Density-matrix conditions for 1,8-naphthyridine in the Hubbard model

The molecule is C₈H₆N₂, with the SMILES c1cnc2ncccc2c1. Its 10 heavy atoms, numbered in that order, have one π orbital each, and the 11 bonds are 1–2–…–10, 1–10 and 4–9. The Hamiltonian is H = −t Σ hᵢⱼ + Σ εᵢnᵢ + U Σ nᵢ↑nᵢ↓, where hᵢⱼ = Σσ (c†ᵢσ cⱼσ + h.c.) hops along a bond. Here t = 1 and U = 6, so energies are in units of t. The site energy εᵢ is −0.5 on nitrogens 3 and 5, and 0 elsewhere.

We bound E₀, the lowest energy of this finite lattice model with 10 π electrons and any spin, by minimizing ⟨H⟩ under conditions that every two-electron density matrix obeys. The dual solutions are verified in interval arithmetic.

Bounds are rounded outwards (lower ones down, upper ones up). Gaps, gains and their percentages come from the printed numbers.

The Hückel levels are −2.416, −1.712, −1.459, −1, −0.812, 0.460, 1, 1.145, 1.565 and 2.230, so 10 free electrons close a shell below a gap of 1.272. The best determinant found, which breaks spin symmetry with |n↑ − n↓| up to 0.89, gives E₀ ≤ −4.551 and a Lanczos vector of spin 0 over 63,504 determinants gives E₀ ≤ −5.627, a correlation energy of 1.076.

Averaged over spin rotations and the symmetry (1↔7, 2↔6, 3↔5, 8↔10), the one- and two-electron density matrices have 1358 distinct entries, which fix ⟨H⟩ and are tied by ⟨Σnᵢ⟩ = 10 and ⟨c†c(Σnᵢ − 10)⟩ = 0. Condition D asks for ⟨A†A⟩ ≥ 0 for every combination A of products cc, which gives blocks of 55 singlet and 45 triplet pairs. Alone, it lets all 45 electron pairs take the ground state of two electrons with the one-body terms divided by 9. That energy is at least −0.4890 for a singlet and −0.4588 for a triplet, so E₀ ≥ 45×(−0.4890) = −22.0050. This puts 8.61 electrons in one orbital.

Q does the same for c†c†, and G for c†c less a constant, with 100 charge and 100 spin operators. T1 and T2 ask for ⟨A†A + AA†⟩ ≥ 0 with A made of ccc or of c†cc, in which three-electron terms cancel. Here their terms lie on at most two atoms or on one of the 14 connected triples. Symmetry splits the blocks further.

conditions | largest block | seconds | E₀ ≥ | gap/correlation energy
DQ | 31 | 2.0 | −9.327 | 344%
DG | 52 | 6.8 | −6.342 | 66%
DQG | 52 | 7.3 | −6.251 | 58%
DQG + T1 | 60 | 9.7 | −6.099 | 44%
DQG + T2 terms within a bond | 52 | 7.7 | −6.242 | 57%
DQG + T2 terms on any two atoms | 144 | 12 | −5.916 | 27%
DQG + T1 + T2 | 186 | 23 | −5.834 | 19%

The optima found violate the missing conditions by these lowest eigenvalues, for A with a unit vector of coefficients over distinct products of spin orbitals.

optimum | Q (singlet, triplet) | G (charge, spin) | T1 (spin ½, 3/2) | T2 (spin ½, 3/2)
D | −3.6, −3.6 | −7.3, −34 | −3.1, −2.3 | −17, −16
DQ | imposed | −0.98, −0.98 | −0.17, −0.092 | −0.96, −0.79
DG | −0.074, −0.025 | imposed | −0.045, −0.029 | −0.057, −0.050
DQG | imposed | imposed | −0.020, −0.012 | −0.046, −0.052
DQG + T1 | imposed | imposed | imposed | −0.040, −0.055

A most violated T2 operator at the DQG optimum has 0%, 80% and 20% of its weight on one, two and three atoms. Of the 0.417 that T1 and T2 gain together, T1 alone brings 36% and T2 within bonds 2%. Taking one block out of DQG lowers its unrounded bound by 0.390 for G's spin block, 0.252 for G's charge block, 0.076 for Q's singlets and 0.074 for D's singlets, and by under 0.001 for D's triplets or Q's triplets. Some of the uncertified optimal moments compare with the symmetry-averaged trial state's as follows.

moment | DQ | DQG | all five | trial state
⟨n₁⟩ | 0.997 | 0.996 | 0.997 | 0.998
⟨n₂⟩ | 0.994 | 0.992 | 0.990 | 0.991
⟨n₃⟩ | 1.018 | 1.023 | 1.024 | 1.020
⟨n₄⟩ | 0.994 | 0.991 | 0.987 | 0.988
⟨n₈⟩ | 0.996 | 0.996 | 0.998 | 0.999
⟨n₁↑n₁↓⟩ | 0.042 | 0.059 | 0.062 | 0.062
⟨n₂↑n₂↓⟩ | 0.040 | 0.057 | 0.059 | 0.059
⟨n₃↑n₃↓⟩ | 0.053 | 0.071 | 0.075 | 0.073
⟨n₄↑n₄↓⟩ | 0.043 | 0.068 | 0.075 | 0.075
⟨n₈↑n₈↓⟩ | 0.041 | 0.057 | 0.061 | 0.062
⟨h₁₂⟩ | 0.927 | 0.815 | 0.796 | 0.745
⟨h₁,₁₀⟩ | 1.194 | 0.885 | 0.865 | 0.890
⟨h₂₃⟩ | 1.194 | 0.887 | 0.868 | 0.893
⟨h₃₄⟩ | 0.860 | 0.772 | 0.757 | 0.704
⟨h₄₉⟩ | 0.886 | 0.722 | 0.745 | 0.742
⟨S₁·S₂⟩ | −0.704 | −0.380 | −0.360 | −0.328
⟨S₁·S₁₀⟩ | −1.078 | −0.434 | −0.411 | −0.445
⟨S₂·S₃⟩ | −1.077 | −0.434 | −0.410 | −0.444
⟨S₃·S₄⟩ | −0.600 | −0.328 | −0.311 | −0.284
natural occupation 4 | 1.793 | 1.555 | 1.525 | 1.516
natural occupation 5 | 1.793 | 1.441 | 1.390 | 1.426
natural occupation 6 | 0.207 | 0.560 | 0.611 | 0.576
natural occupation 7 | 0.207 | 0.444 | 0.472 | 0.483

As the electron number N varies, the first three rungs give these lower bounds.

N | best determinant | trial spin | E₀ ≤ | DQ | DG | DQG | last gap/correlation energy
8 | −6.221 | 0 | −7.849 | −10.945 | −9.130 | −8.895 | 64%
9 | −5.402 | 1/2 | −6.946 | −10.705 | −8.280 | −8.074 | 73%
10 | −4.551 | 0 | −5.627 | −9.327 | −6.342 | −6.251 | 58%
11 | 0.327 | 1/2 | −1.174 | −4.914 | −3.143 | −2.278 | 74%
12 | 5.341 | 0 | 3.663 | 0.622 | 0.894 | 2.699 | 57%